A quantum dot of 15 unit cubes in two layers

Layer 1:
· A · ·
B C D ·
E F G ·

Layer 2:
· · · ·
H I J K
L M N O

Layers are stacked along z, with x to the right and y up the page. Bound the lowest eigenvalue λ of the continuum −∇² in the union of A to O, with ψ = 0 on its surface. Is the seven-point finite-difference eigenvalue a bound here?

Bounds are rounded outwards (lower ones down, upper ones up). Gaps come from the printed bounds.

Enlarging the dot lowers λ, so the enclosing 4×3×2 box gives λ ≥ π²(1/16 + 1/9 + 1/4) ≥ 4.180. The ball of the same volume 15, with a radius just under 1.5300, lies lower too (Faber–Krahn), so λ ≥ π²/1.5300² ≥ 4.216. Along a wall-to-wall chord of length ℓ, the kinetic energy is at least π²/ℓ² per unit probability. Summed over the axis-parallel chords through a point, 1/ℓ² is 1/9 + 1/9 + 1/4 = 17/36 in C and F; 1/16 + 1/4 + 1/4 = 9/16 in H, I, J, L, M and N; 1/9 + 1/4 + 1/4 = 11/18 in B, D, E and G; 1/16 + 1/4 + 1 = 21/16 in K and O; 1/9 + 1 + 1 = 19/9 in A. So λ ≥ 17π²/36 ≥ 4.660.

A plane section, which costs at least its own lowest level (certified separately), can replace two of the chords. Each cube then pays for its section and for the chord normal to it.

normal | sections and their lower bounds | a cheapest cube | λ ≥
x | ACFIM 4.69; BEHL, DGJN 4.93; KO 12.33 | I: 4.69 + π²/16 | 5.30
y | BCDHIJK, EFGLMNO 3.49; A 19.73 | C: 3.49 + π²/9 | 4.58
z | HIJKLMNO 3.08; ABCDEFG 3.26 | H: 3.08 + π²/4 | 5.54

The inscribed 3×2×2 box BCDEFGHIJLMN gives λ ≤ 11π²/18 ≤ 6.032. A better trial state mixes the normalized ground states of three boxes, each extended by zero: u₁ on BCDEFGHIJLMN (3×2×2, level 6.032), u₂ on HIJKLMNO (4×2×1, level 12.96) and u₃ on ACF (1×3×1, level 20.84). Where they overlap, (∫uᵢuⱼ, ∫∇uᵢ·∇uⱼ) is (0.534, 2.97) for u₁u₂; (0.348, 1.63) for u₁u₃. These are rounded to the safe side, and ψ = 25u₁ + u₂ + u₃ has ∫ψ² ≥ 671.1 and ∫|∇ψ|² ≤ 4033.8, so λ ≤ 6.011.

Hersch's method gives each shared face its own number p, and adds p∫ψ² over that face to the energy on one side and −p∫ψ² on the other, which changes nothing in total. Each cube then separates into intervals with these Robin coefficients at their ends (∞ at walls), and λ is at least the lowest cube's level. The table gives each interval's two coefficients and its ground state, with rounded constants and coordinates measured within the cube, and adds up the exact levels, each rounded down.

cube | x ends: ground state | y | z | level ≥
A | (∞, ∞): sin(πx) | (−3.74, ∞): sinh(3.74(1−y)) | (∞, ∞): sin(πz) | 9.86 − 13.96 + 9.86 = 5.76
B | (∞, −0.84): sin(0.682x) | (0.12, ∞): sin(1.64(1−y)) | (∞, 0.08): sin(1.62z) | 0.46 + 2.70 + 2.62 = 5.78
C | (0.84, 0.64): cos(1.14x − 0.63) | (0.04, 3.74): sin(1.27(1−y) + 0.33) | (∞, 0.2): sin(1.69z) | 1.30 + 1.62 + 2.85 = 5.77
D | (−0.64, ∞): sin(1.00(1−x)) | (0.11, ∞): sin(1.64(1−y)) | (∞, −0.17): sin(1.45z) | 1.00 + 2.68 + 2.11 = 5.79
E | (∞, −0.62): sin(1.03x) | (∞, −0.12): sin(1.49y) | (∞, 0.02): sin(1.58z) | 1.05 + 2.22 + 2.50 = 5.77
F | (0.62, 0.42): cos(0.974x − 0.57) | (∞, −0.04): sin(1.54y) | (∞, −0.01): sin(1.56z) | 0.94 + 2.38 + 2.44 = 5.76
G | (−0.42, ∞): sin(1.25(1−x)) | (∞, −0.11): sin(1.50y) | (∞, −0.23): sin(1.41z) | 1.55 + 2.24 + 1.98 = 5.77
H | (∞, −0.68): sin(0.949x) | (0.06, ∞): sin(1.61(1−y)) | (−0.08, ∞): sin(1.52(1−z)) | 0.90 + 2.58 + 2.30 = 5.78
I | (0.68, 0.52): cos(1.04x − 0.58) | (0.09, ∞): sin(1.63(1−y)) | (−0.2, ∞): sin(1.43(1−z)) | 1.08 + 2.64 + 2.05 = 5.77
J | (−0.52, 2.59): sin(0.650(1−x) + 0.25) | (0.05, ∞): sin(1.60(1−y)) | (0.17, ∞): sin(1.67(1−z)) | 0.42 + 2.56 + 2.79 = 5.77
K | (−2.59, ∞): sinh(2.56(1−x)) | (0.01, ∞): sin(1.58(1−y)) | (∞, ∞): sin(πz) | −6.55 + 2.48 + 9.86 = 5.79
L | (∞, −0.64): sin(1.00x) | (∞, −0.06): sin(1.53y) | (−0.02, ∞): sin(1.56(1−z)) | 1.00 + 2.34 + 2.42 = 5.76
M | (0.64, 0.47): cos(1.00x − 0.57) | (∞, −0.09): sin(1.51y) | (0.01, ∞): sin(1.58(1−z)) | 1.00 + 2.28 + 2.48 = 5.76
N | (−0.47, 2.58): sin(0.720(1−x) + 0.27) | (∞, −0.05): sin(1.54y) | (0.23, ∞): sin(1.70(1−z)) | 0.51 + 2.36 + 2.90 = 5.77
O | (−2.58, ∞): sinh(2.55(1−x)) | (∞, −0.01): sin(1.56y) | (∞, ∞): sin(πz) | −6.50 + 2.44 + 9.86 = 5.80

Hence λ ≥ 5.76, set by A, F, L and M, which beats the planes' 5.54. Subdividing tightens this. Each row below uses the optimal p on its grid for the lower bound, and Rayleigh–Ritz with piecewise triquadratic functions for the upper one. Graded parts grow as 1:3:5 from both ends.

parts per side | numbers p | functions | lower | upper | gap/upper | time
1 | 24 | 53 | 5.78 | 5.96 | 3.0% | 10 ms
2 equal | 276 | 659 | 5.819 | 5.899 | 1.4% | 60 ms
4 equal | 2544 | 6407 | 5.851 | 5.890 | 0.66% | 0.9 s
4 graded | 2544 | 6407 | 5.862 | 5.887 | 0.42% | 0.9 s
6 graded | 8964 | 23003 | 5.872 | 5.885 | 0.22% | 8.9 s

On a box, the seven-point Laplacian always underestimates λ. On this region it gives, in floating point:

spacing | inner points | eigenvalue | verdict
1/2 | 53 | 5.704 | too low
1/3 | 242 | 5.824 | too low
1/4 | 659 | 5.861 | too low
1/6 | 2537 | 5.881 | inside the enclosure
1/8 | 6407 | 5.886 | too high

It errs on both sides, so it is no bound of either kind.